A particle in an undecomino

A · · ·
B C D ·
E F G H
I J K ·

A to K are unit squares. Bound the lowest eigenvalue λ of the continuum −∇² in the lettered region, with ψ = 0 on its walls. How much does λ rise when one square is removed?

Bounds, including those on each rise, are rounded outwards (lower ones down, upper ones up). Gaps and rises come from the printed bounds.

Enlarging the region lowers λ, so the enclosing 4×4 box gives λ ≥ π²(1/16 + 1/16) ≥ 1.233. Rounding it into a disc of the same area 11 also lowers it (Faber–Krahn), so λ ≥ 2.4048²π/11 ≥ 1.651. Along a wall-to-wall chord of length ℓ, the kinetic energy is at least π²/ℓ² per unit probability. Summed over the axis-parallel chords through a point, 1/ℓ² is 1/16 + 1/16 = 1/8 in E; 1/16 + 1/9 = 25/144 in B, F, G and I; 1/9 + 1/9 = 2/9 in C, D, J and K; 1/16 + 1 = 17/16 in A and H. So λ ≥ π²/8 ≥ 1.233.

The inscribed 3×3 rectangle BCDEFGIJK gives λ ≤ 2π²/9 ≤ 2.194. A better trial state mixes the normalized ground states of three rectangles, each extended by zero: u₁ on BCDEFGIJK (3×3, level 2.194), u₂ on ABEI (1×4, level 10.49) and u₃ on EFGH (4×1, level 10.49). Where they overlap, (∫uᵢuⱼ, ∫∇uᵢ·∇uⱼ) is (0.319, 0.547) for u₁u₂; (0.638, 1.10) for u₁u₃; (0.139, 0.172) for u₂u₃. These are rounded to the safe side, and ψ = 50u₁ + u₂ + 2u₃ has ∫ψ² ≥ 2665.056 and ∫|∇ψ|² ≤ 5812.838, so λ ≤ 2.182.

Hersch's method gives each shared edge its own number p, and adds p∫ψ² over that edge to the energy on one side and −p∫ψ² on the other, which changes nothing in total. Each square then separates into intervals with these Robin coefficients at their ends (∞ at walls), and λ is at least the lowest square's level. The table gives each interval's two coefficients and its ground state, with rounded constants and coordinates measured within the square, and adds up the exact levels, each rounded down.

square | x ends: ground state | y ends: ground state | level ≥
A | (∞, ∞): sin(πx) | (−2.81, ∞): sinh(2.79(1−y)) | 9.869 − 7.778 = 2.091
B | (∞, −0.41): sin(1.26x) | (−0.52, 2.81): sin(0.681(1−y) + 0.24) | 1.575 + 0.463 = 2.038
C | (0.41, 0.42): cos(0.881x − 0.44) | (−0.53, ∞): sin(1.13(1−y)) | 0.775 + 1.284 = 2.059
D | (−0.42, ∞): sin(1.25(1−x)) | (−0.83, ∞): sin(0.702(1−y)) | 1.551 + 0.492 = 2.043
E | (∞, −0.64): sin(1.00x) | (0.62, 0.52): cos(1.02y − 0.55) | 1.005 + 1.037 = 2.042
F | (0.64, 0.46): cos(1.00x − 0.57) | (0.61, 0.53): cos(1.02y − 0.54) | 1.000 + 1.038 = 2.038
G | (−0.46, 2.81): sin(0.763(1−x) + 0.27) | (0.84, 0.83): cos(1.21y − 0.61) | 0.582 + 1.461 = 2.043
H | (−2.81, ∞): sinh(2.79(1−x)) | (∞, ∞): sin(πy) | −7.778 + 9.869 = 2.091
I | (∞, −0.64): sin(1.00x) | (∞, −0.62): sin(1.03y) | 1.005 + 1.057 = 2.062
J | (0.64, 0.41): cos(0.977x − 0.58) | (∞, −0.61): sin(1.04y) | 0.954 + 1.082 = 2.036
K | (−0.41, ∞): sin(1.26(1−x)) | (∞, −0.84): sin(0.682y) | 1.575 + 0.464 = 2.039

Hence λ ≥ 2.036, set by J. Subdividing tightens this. Each row below uses the optimal p on its grid for the lower bound, and Rayleigh–Ritz with piecewise biquadratic functions for the upper one. Graded parts grow as 1:3:5:… from both ends.

parts per side | numbers p | functions | lower | upper | gap/upper | time
1 | 14 | 29 | 2.043 | 2.107 | 3.0% | 6 ms
2 equal | 72 | 145 | 2.057 | 2.097 | 1.9% | 10 ms
4 equal | 320 | 641 | 2.074 | 2.094 | 0.96% | 30 ms
8 equal | 1344 | 2689 | 2.0830 | 2.0917 | 0.42% | 0.1 s
8 graded | 1344 | 2689 | 2.0869 | 2.0909 | 0.19% | 0.1 s
16 graded | 5504 | 11009 | 2.0895 | 2.0908 | 0.062% | 0.6 s

The certificate's 2.036 closes 88% of the gap between Faber–Krahn's 1.651 and the upper bound 2.0908.

Removing a square can only raise λ. The same method encloses the new level, here for seven of the squares, favouring the well-occupied ones, beside the (uncertified) probability that each held before. Rises are measured from [2.0895, 2.0908].

removed | probability | lower | upper | rise
B, which cuts off A | 4.1% | 2.584 | 2.590 | 23% to 24%
C | 12% | 3.297 | 3.304 | 57% to 59%
D | 4.2% | 2.669 | 2.674 | 27% to 28%
F | 35% | 7.389 | 7.435 | 253% to 256%
G, which cuts off H | 15% | 3.342 | 3.347 | 59% to 61%
H | 0.3% | 2.170 | 2.172 | 3.7% to 4.0%
J | 11% | 3.234 | 3.242 | 54% to 56%